A lower bound worked in full for H₂NF⁺, (3e, 3o)

The model geometry is planar C2v, with these bond lengths in Å: N–F 1.26; each N–H 1.04. Angle: H1–N–H2 128°. H is the Coulomb Hamiltonian of 3 electrons in the 3 natural orbitals of a ²B₁ CASSCF/cc-pVDZ solution, with 7 inner orbitals (4 a₁, 1 b₁, 2 b₂) kept full.

Orbitals (C2v labels; main atomic weights):
1 (a₁): σ(N–F); F 2p 62%, N 2p 31%
2 (b₁): N 2pπ
3 (a₁): σ*(N–F); N 2p 39%, F 2p 33%

With E_pq = Σ_σ a†_pσ a_qσ, and leaving out the constant energy of the nuclei and inner orbitals, H = Σ h_pq E_pq + ½ Σ (pq|rs)(E_pq E_rs − δ_qr E_ps). The integrals below, rounded to whole millihartrees (mEh), define this finite model, whose lower bounds say nothing about the continuum. Those not related to them by permutation symmetry are zero.
h₁₁ = −2617, h₂₂ = −1960, h₃₃ = −1692, h₁₃ = −28
(11|11) = 798, (22|22) = 681, (33|33) = 882, (11|22) = 545, (11|33) = 813, (22|33) = 610
(12|12) = 21, (13|13) = 249, (23|23) = 36
(11|13) = −71, (12|23) = 22, (13|22) = 113, (13|33) = −45

Enclose its lowest doublet energy E by a trial state and a certificate short enough to check.

Energy bounds are rounded outwards (lower ones down, upper ones up), and floors on eigenvalues and the certificate's constant are rounded down. Gaps come from the printed energies.

The determinant Φ with occupations |210⟩ has E₀ = 2h₁₁ + h₂₂ + (11|11) + 2(11|22) − (12|12) = −5327. These orthogonal functions have its spin:
E₃₁²Φ/2, with coupling to Φ (13|13) = 249, lies −2h₁₁ + 2h₃₃ − (11|11) + (33|33) − 2(11|22) + 2(22|33) + (12|12) − (23|23) = 2049 above it
E₂₁E₃₂Φ, with squared norm 2 and coupling to Φ −h₁₃ − (11|13) + 2(12|23) − (13|22) = 30
On Φ and these, H − E₀ has the lower triangle [0; 249, 2049; 30, −62, 1809]. The coefficients 1, −0.12, −0.02 give E ≤ −5327 − 31.0284/1.0152 ≤ −5357.56. Full CI, which is numerically exact, gives E ≤ −5357.899, so the correlation energy E₀ − E is 30.899 mEh.

On 3 electrons, H is a sum over pairs of K = (h + h′)/2 + v, where h and h′ act on the pair's two electrons and v is their repulsion. A doublet has on average 1.5 singlet and 1.5 triplet pairs. Each costs at least K's lowest eigenvalue for its spin (the D condition). The normalized pair 11 has 2×(−2617)/2 + 798 = −1819.0, and 12 has (−2617 − 1960)/2 + 545 ± 21. Here are K's blocks, as rounded lower triangles, each with a floor on its eigenvalues that was proved by exact elimination.
Singlet 11, 13, 22, 33: [−1819.0; −120.2, −1092.5; 21.0, 31.1, −1279.0; 249.0, −83.4, 36.0, −810.0] ≥ −1889.8
Singlet 12, 23: [−1722.5; 121.0, −1180.0] ≥ −1748.3
Triplet 12, 23: [−1764.5; −77.0, −1252.0] ≥ −1775.9
Triplet 13: −1590.5
So E ≥ −1.5×1889.8 − 1.5×1775.9 ≥ −5498.6, a gap of 455% of the correlation energy.

Holes give the Q condition. The full shell has the Fock elements F₁₁ = −2617 + 798 + 2×545 − 21 + 2×813 − 249 = 627, F₂₂ = −1960 + 681 + 2×545 − 21 + 2×610 − 36 = 974, F₃₃ = −1692 + 882 + 2×813 − 249 + 2×610 − 36 = 1751 and F₁₃ = 60, and the energy tr(h + F) = −2917. Its 3 holes have −F for h and the same repulsion, and form 1.5 singlet and 1.5 triplet pairs.
Singlet 11, 13, 22, 33: [171.0; −142.8, −127.0; 21.0, 31.1, −293.0; 249.0, −106.1, 36.0, −869.0] ≥ −934.0
Singlet 12, 23: [−234.5; 105.0, −716.5] ≥ −738.4
Triplet 12, 23: [−276.5; −61.0, −788.5] ≥ −795.7
Triplet 13: −625.0
So E ≥ −2917 − 1.5×934.0 − 1.5×795.7 ≥ −5511.6, a gap of 497%.

Subtracting squares first does better. Let γ_pq = ⟨E_pq⟩ and Γ_pq,rs = Σ_στ ⟨a†_pσ a†_qτ a_sτ a_rσ⟩ = Γ_qp,sr = Γ_rs,pq in a real state, so that ⟨H⟩ = Σ h_pq γ_pq + ½ Σ (pr|qs) Γ_pq,rs. ‖B‖² is ⟨B†B⟩ summed over any spin components, P†_pq = a†_p↑a†_q↓ + a†_q↑a†_p↓ (one term if p = q), and σ_pq = a†_p σ a_q with Pauli's matrices.
s₁ = ‖P†₁₃ − 0.44P†₁₁ − 0.05P†₃₃‖² = 2.1961 − 1.1936γ₁₁ − 1.0025γ₃₃ + 0.98γ₁₃ + 0.0968Γ₁₁,₁₁ + Γ₁₃,₁₃ + Γ₁₃,₃₁ + 0.00125Γ₃₃,₃₃ − 0.88Γ₁₁,₁₃ + 0.022Γ₁₁,₃₃ − 0.1Γ₁₃,₃₃
s₂ = ‖σ₁₃ − 0.12σ₃₁ − 0.04σ₂₂‖² = 0.0432γ₁₁ + 0.0048γ₂₂ + 3γ₃₃ − 2.0288Γ₁₃,₁₃ − 1.0144Γ₁₃,₃₁ − 0.0048Γ₂₂,₂₂ + 0.72Γ₁₁,₃₃ + 0.1408Γ₁₂,₂₃ + 0.0704Γ₁₂,₃₂
s₃ = ‖P†₂₂ + 0.21P†₁₁‖² = 1.0441 − 0.0441γ₁₁ − γ₂₂ + 0.02205Γ₁₁,₁₁ + 0.5Γ₂₂,₂₂ + 0.21Γ₁₁,₂₂
s₄ = ‖P†₁₁ + 0.45P†₁₃ + 0.12P†₃₃‖² = 1.4194 − 1.2025γ₁₁ − 0.2169γ₃₃ − 1.008γ₁₃ + 0.5Γ₁₁,₁₁ + 0.2025Γ₁₃,₁₃ + 0.2025Γ₁₃,₃₁ + 0.0072Γ₃₃,₃₃ + 0.9Γ₁₁,₁₃ + 0.12Γ₁₁,₃₃ + 0.108Γ₁₃,₃₃

In ⟨H⟩ − 427.8s₁ − 294.8s₂ − 77.1s₃ − 69.2s₄, these coefficients change:
constant: −2.1961×427.8 − 1.0441×77.1 − 1.4194×69.2 ≥ −1118.22
γ₁₁: −2617 + 1.1936×427.8 − 0.0432×294.8 + 0.0441×77.1 + 1.2025×69.2 ≈ −2032.5
γ₂₂: −1960 − 0.0048×294.8 + 77.1 ≈ −1884.32
γ₃₃: −1692 + 1.0025×427.8 − 3×294.8 + 0.2169×69.2 ≈ −2132.52
γ₁₃: −56 − 0.98×427.8 + 1.008×69.2 ≈ −405.49
Γ₁₁,₁₁: 399 − 0.0968×427.8 − 0.02205×77.1 − 0.5×69.2 ≈ 321.29
Γ₁₃,₁₃: 813 − 427.8 + 2.0288×294.8 − 0.2025×69.2 ≈ 969.28
Γ₁₃,₃₁: 249 − 427.8 + 1.0144×294.8 − 0.2025×69.2 ≈ 106.23
Γ₂₂,₂₂: 340.5 + 0.0048×294.8 − 0.5×77.1 ≈ 303.37
Γ₃₃,₃₃: 441 − 0.00125×427.8 − 0.0072×69.2 ≈ 439.97
Γ₁₁,₁₃: −142 + 0.88×427.8 − 0.9×69.2 ≈ 172.18
Γ₁₁,₂₂: 21 − 0.21×77.1 ≈ 4.81
Γ₁₁,₃₃: 249 − 0.022×427.8 − 0.72×294.8 − 0.12×69.2 ≈ 19.03
Γ₁₂,₂₃: 44 − 0.1408×294.8 ≈ 2.49
Γ₁₂,₃₂: 226 − 0.0704×294.8 ≈ 205.25
Γ₁₃,₃₃: −90 + 0.1×427.8 − 0.108×69.2 ≈ −54.69
Sharing each, unrounded, among its equal moments gives new integrals, and a new K.
Singlet 11, 13, 22, 33: [−1389.92; −21.61, −1007.00; 4.81, 31.11, −1277.58; 19.03, −182.04, 36.00, −1252.59] ≥ −1392.62
Singlet 12, 23: [−1392.41; 2.50, −1362.42] ≥ −1392.62
Triplet 12, 23: [−1434.41; 0.00, −1434.42] ≥ −1434.42
Triplet 13: at least −1219.47
So E ≥ −1118.22 − 1.5×1392.62 − 1.5×1434.42 = −5358.78, a gap of 2.9%, and with the short trial state −5358.78 ≤ E ≤ −5357.56.

What each square buys, with the weights optimized afresh each time:
square | E ≥ with those up to it | E ≥ with all but it
s₁ | −5392.7 | −5488.0
s₂ | −5371.0 | −5390.8
s₃ | −5360.5 | −5371.0
s₄ | −5358.8 | −5360.5

A semidefinite program over all squares of aa, a†a† and a†a (DQG) certifies −5358.291 (a gap of 1.3%, in 0.02 s). Adding T1 and T2′, the sums of two squares of cubic operators whose three-electron terms cancel, gives −5357.900 (exact but for rounding).